Beyond T2 with three-electron density matrices: HOS⁺, (8e, 7o)

The model geometry is Cs, with these bond lengths in Å: S–O 1.54; O–H 0.99. Angle: H–O–S 116°. H is the Coulomb Hamiltonian of 8 electrons in the 7 natural orbitals of a ¹A′ CASSCF/cc-pVDZ solution, with 8 inner orbitals (7 a′, 1 a″) kept full. This finite model is defined by its integrals in double precision, and its lower bounds say nothing about the continuum.

Orbitals (Cs labels; main atomic weights):
1 (a′): on S; S 3s 87%
2 (a′): σ(O–H); O 2p 66%, H 1s 24%
3 (a′): σ(S–O); O 2p 63%, S 3p 30%
4 (a″): π(S–O); O 2p 75%, S 3p 24%
5 (a″): π*(S–O); S 3p 65%, O 2p 23%, non-valence 12%
6 (a′): σ*(S–O); S 3p 51%, O 2p 20%, non-valence 15%
7 (a′): σ*(O–H); H 1s 59%, O 2p 18%, non-valence 16%

The determinant Φ with occupations |2222000⟩ lies at −472.5530 hartree. E is H's lowest singlet eigenvalue, in millihartree (mEh) from there, and −E will be called the correlation energy. How much of the gap that the two-electron conditions leave do the four three-electron conditions close, and which of them matter?

Energy bounds are rounded outwards (lower ones down, upper ones up). The gaps and percentages that follow come from the printed numbers, except the last sentence's shares, which are rounded to add up to 100%.

⟨H⟩ is linear in the one- and two-electron density matrices (the moments), so its minimum under conditions that every state obeys is a lower bound, here certified in interval arithmetic. The minimizing moments are called the optimum. With annihilators a, occupations n = a†a and their total N, ⟨B†B⟩ ≥ 0 for any linear combination B of monomials aa (D), a†a† (Q) or a†a (G). For aaa (T1) or a†aa (T2), the three-electron terms cancel in ⟨B†B + BB†⟩ ≥ 0. The moments are spin-invariant, and obey the sum rules ⟨X(N − 8)⟩ = ⟨XS_z⟩ = 0 for X = 1 or a†a.

Full CI (260 ¹A′ functions) gives a state Ψ with the leading weights |2222000⟩ 0.940, |2220200⟩ 0.021, |2211110⟩ 0.014, |2022002⟩ 0.0064, |2202020⟩ 0.0059, |2121101⟩ 0.0044. Ψ proves E ≤ −121.9591 and is numerically exact, so a lower bound's gap to that is its own slack. With two-electron moments alone:
conditions | E ≥ | gap | gap over −E | seconds
DQG | −128.72 | 6.7609 | 5.5% | 0.3
DQG+T1 | −125.38 | 3.4209 | 2.8% | 0.7
DQG+T1+T2 | −122.475 | 0.5159 | 0.42% | 4.0

T1 and T2 each ask only that a sum of two squares be positive. With three-electron moments as further unknowns, each square can be held positive alone: ⟨B†B⟩ ≥ 0 for B of type aaa (D3) and a†a†a† (Q3), which add up to T1, and a†aa (E3) and a†a†a (F3), which add up to T2. The sum rules, now also with X = a†a†aa, tie the 56 electron triples to the 28 pairs. The unknowns grow from 365 to 3,903, and the new conditions are matrices of these sizes, by spatial symmetry.
operators | a′ | a″
D3, Q3, spin 1/2 | 60 | 52
D3, Q3, spin 3/2 | 15 | 20
E3, F3, spin 1/2 | 185 | 158
E3, F3, spin 3/2 | 75 | 72

Each line below adds some of them to DQG+T1+T2. An eigenvalue is the least value of a condition's mean square over B with coefficients of norm 1, and the last column has those below −10⁻⁵ of the conditions left out, at the optimum found. That optimum is uncertified. Its three-electron moments do not enter ⟨H⟩ and need not be unique, so one violated inequality can sometimes be mended at no cost, even where the whole condition cannot.
added | E ≥ | gap over −E | share of the DQG+T1+T2 gap closed | seconds | eigenvalues
D3 and Q3 | −122.475 | 0.42% | 0% | 81 | E3 −0.0031, F3 −0.0034
E3 | −122.0628 | 0.085% | 80% | 92 | Q3 −0.00034, F3 −0.00061
F3 | −121.9978 | 0.032% | 92% | 96 | D3 −0.00005, E3 −0.00013
E3 and F3 | −121.9748 | 0.013% | 97% | 110 | –
all four | −121.9743 | 0.012% | 97% | 119 | –

With D3 and Q3, the optimum violates F3, for example on orbitals 1 [on S], 5 [π*(S–O)] and 6 [σ*(S–O)]. Take B₁ = a†₅↑a†₆↑a₁↓, B₂ = a†₁↑a†₆↑a₅↓ and B₃ = a†₁↑a†₅↑a₆↓.
rounded mean of | Ψ | optimum
B₁†B₁ = n₁↓(1−n₅↑)(1−n₆↑) = n₁↓ − n₁↓n₅↑ − n₁↓n₆↑ + n₁↓n₅↑n₆↑ | 0.9529 | 0.9523
B₂†B₂ = (1−n₁↑)n₅↓(1−n₆↑) | 0.0014 | 0.0013
B₃†B₃ = (1−n₁↑)(1−n₅↑)n₆↓ | 0.0004 | 0.0002
B₁†B₂ = −(1−n₆↑)a†₁↑a†₁↓a₅↓a₅↑ | 0.0364 | 0.0365
B₁†B₃ = (1−n₅↑)a†₁↑a†₁↓a₆↓a₆↑ | −0.0193 | −0.0195
B₂†B₃ = −(1−n₁↑)a†₅↑a†₅↓a₆↓a₆↑ | −0.0007 | −0.0002
For B = B₁ − 12B₂ + 13B₃, the last column gives ⟨B†B⟩ = 0.9523 + 144×0.0013 + 169×0.0002 − 24×0.0365 − 26×0.0195 + 312×0.0002 = −0.1473, against 0.0651 in Ψ. T2 lets this pass, because the optimum's ⟨BB†⟩ is about 7.2, which makes up for it. Imposing this 3×3 block alone gains next to nothing.

With E3, the optimum violates F3, for example on orbitals 1 [on S], 2 [σ(O–H)] and 4 [π(S–O)]. Take B₁ = a†₁↑a†₄↑a₂↓ and B₂ = a†₁↑a†₂↑a₄↓.
rounded mean of | Ψ | optimum
B₁†B₁ = (1−n₁↑)n₂↓(1−n₄↑) = n₂↓ − n₁↑n₂↓ − n₂↓n₄↑ + n₁↑n₂↓n₄↑ | 0.00007 | 0.00009
B₂†B₂ = (1−n₁↑)(1−n₂↑)n₄↓ | 0.00003 | 0.00001
B₁†B₂ = −(1−n₁↑)a†₂↑a†₂↓a₄↓a₄↑ | 0.00000 | −0.00026
In the last column the cross term's size exceeds the Cauchy–Schwarz limit √(0.00009×0.00001) = 0.00003. For B = B₁ + B₂, ⟨B†B⟩ = 0.00009 + 0.00001 − 2×0.00026 = −0.00042, against 0.00010 in Ψ. T2 lets this pass, because the optimum's ⟨BB†⟩ is about 0.036, which makes up for it. Imposing this 2×2 block alone gives E ≥ −122.0618, closing 1.0% of the gap of that rung.

The optima can be compared with Ψ. In this selection, n with no arrow counts both spins, and S is an orbital's spin.
rounded mean of | Ψ | all four | DQG+T1+T2 | DQG
n₁ | 1.996 | 1.996 | 1.996 | 1.994
n₂ | 1.977 | 1.977 | 1.976 | 1.974
n₃ | 1.968 | 1.968 | 1.967 | 1.964
n₄ | 1.936 | 1.936 | 1.936 | 1.929
n₅ | 0.067 | 0.067 | 0.067 | 0.076
n₆ | 0.034 | 0.034 | 0.035 | 0.037
n₇ | 0.023 | 0.023 | 0.023 | 0.026
a†₅↑a†₅↓a₄↓a₄↑ | −0.143 | −0.143 | −0.143 | −0.152
a†₇↑a†₇↓a₂↓a₂↑ | −0.083 | −0.083 | −0.083 | −0.093
a†₆↑a†₆↓a₃↓a₃↑ | −0.079 | −0.079 | −0.080 | −0.086
S₄·S₅ | −0.012 | −0.012 | −0.012 | −0.011
S₃·S₆ | −0.012 | −0.012 | −0.012 | −0.013

So −121.9743 ≤ E ≤ −121.9591. The three-electron conditions divide the gap by about 0.5159/0.0152 = 34, for 30 times the run time. What is left is the sum of the certificate's squares in Ψ. In the one found, before rounding, F3 holds 68%, E3 holds 29% and Q3 holds 3%.